Young-diagram inequalities for an SU(3) branched chain with four sites and two pendant sites per cell

For each n ∈ ℤ, the sites aₙ, bₙ, cₙ and dₙ have three states (colours), P swaps two sites, and

H = Σₙ [3 [P(aₙ, bₙ) + P(bₙ, cₙ)] + 4 [P(bₙ, dₙ) + P(dₙ, bₙ₊₁)]].

Bound the ground-state energy per cell, e, in exact rationals.

Bounds and percentage ranges are rounded outwards (lower ends down, upper ends up), but values after ≈ are rounded to the nearest. The gap and percentages come from the printed bounds.

Averaged over n, let x = ⟨P(aₙ, bₙ) + P(bₙ, cₙ)⟩/2 and y = ⟨P(bₙ, dₙ) + P(dₙ, bₙ₊₁)⟩/2, so that e = 6x + 8y. A block here is two groups of sites, with one coupling inside each and one between them. The sum P(A) of all swaps in a group equals Σ(column − row) over the boxes of its Young diagram, which has at most three rows and is written by row lengths. The swaps across are P(A; B) = P(A ∪ B) − P(A) − P(B), and α⊗β → γ gives the diagrams of A, B and A ∪ B. A block's lowest level, averaged over its images under the lattice's symmetries, is a linear inequality on the means, and a linear program combines these.

Single bonds give x ≥ −1 and y ≥ −1, so e ≥ −6 − 8 = −14. Such blocks of three gain nothing in x and y alone.

Blocks of four sites:
- P(a₁, c₁, d₁; b₁) is least for [21]⊗[1] → [211], at −2 − 0 = −2, so 2x + y ≥ −2 (the last optimum had −3).
- P(d₁, a₂, d₂; b₂) is least for [21]⊗[1] → [211], at −2 − 0 = −2, so x + 2y ≥ −2 (was −3).
Then e = (4/3)(2x + y) + (10/3)(x + 2y) ≥ −8/3 − 20/3 = −28/3 ≈ −9.3333. An optimal point is x = −2/3, y = −2/3.

Blocks of five sites:
- P(d₁, a₂, c₂, d₂; b₂) is least for [22]⊗[1] → [221], at −2 − 0 = −2, tied with [31]⊗[1] → [311], so x + y ≥ −1 (was −4/3).
Then e = 4(x + y) + 2(x + 2y) ≥ −4 − 4 = −8. An optimal point is x = 0, y = −1. Such blocks of six gain nothing in x and y alone.

Bring in the uncoupled p = ⟨P(bₙ, bₙ₊₁)⟩, which must cancel in the end:
- P(b₁, d₁, a₂, c₂, d₂; b₂) is least for [32]⊗[1] → [321], at 0 − 2 = −2, tied with [41]⊗[1] → [411], so 2x + 2y + p ≥ −2.
- 2P(b₁, b₂; d₁) − P(b₁, b₂) is least for [11]⊗[1] → [111], at 2(−3 + 1) − (−1) = −3, tied with [2]⊗[1] → [21], so 4y − p ≥ −3.
Then e = 5(x + y) + (1/2)(2x + 2y + p) + (1/2)(4y − p) ≥ −5 − 1 − 3/2 = −15/2 = −7.5. An optimal point is x = −1/4, y = −3/4, p = 0.

All two-group blocks of up to six among seven consecutive sites (ordered a₁, b₁, c₁, d₁, a₂, …), with 12 unknowns, stay at −15/2. The uncoupled p was picked with hindsight, by trying subsets of the means in this program's certificate.

From above, take products of antisymmetrized blocks. A swap is −1 inside one, and between blocks its mean is the chance of equal colours. Periods of 1, 2 and 3 cells were searched.
- Single sites, repeated every cell: give colour 1 to a₁, c₁, d₁ and colour 2 to b₁. Then x = 0 and y = 0, so e ≤ 0.
- Pairs, repeated every cell: antisymmetrize b₁c₁ in colours {1, 2}; give colour 3 to a₁, d₁. Then x = (0 − 1)/2 = −1/2 and y = 0, so e ≤ −3.
- Up to three sites, repeated every cell: antisymmetrize b₁c₁d₁ in a singlet; give colour 1 to a₁. Then x = (1/3 − 1)/2 = −1/3 and y = (−1 + 1/3)/2 = −1/3, so e ≤ −14/3 ≈ −4.6667.

Numerically, weighted clusters of 9 sites certify e ≥ −7.014 (0.5 s for the best cluster tried), and a matrix-product state of bond dimension 32 certifies e ≤ −6.729 (3 s). The gap between the rational bounds −15/2 and −14/3 is 2.83, about 25% of the best upper bound's depth below the infinite-temperature energy of 14/3. By the numerical bounds, the rational lower bound's own error is 17 to 28% of that gap.

The matrix-product state has x = −0.4342, y = −0.5155 and p = 0.3499 (uncertified). Its excess over −15/2, which includes its own error, is the sum of each inequality's slack times its multiplier:

inequality | slack | multiplier | product
x + y ≥ −1 | 0.0503 | 5 | 0.2515
2x + 2y + p ≥ −2 | 0.4505 | 1/2 | 0.2253
4y − p ≥ −3 | 0.5881 | 1/2 | 0.2941

These products, from the rounded means, add up to 0.7709.

With coupling J on the y bonds, e = 6x + 2Jy. Leaving out the uncoupled pairs, the inequalities above give:

J | optimal x, y | e ≥
0 to 3 | −1, 0 | −6
3 to 12 | 0, −1 | −2J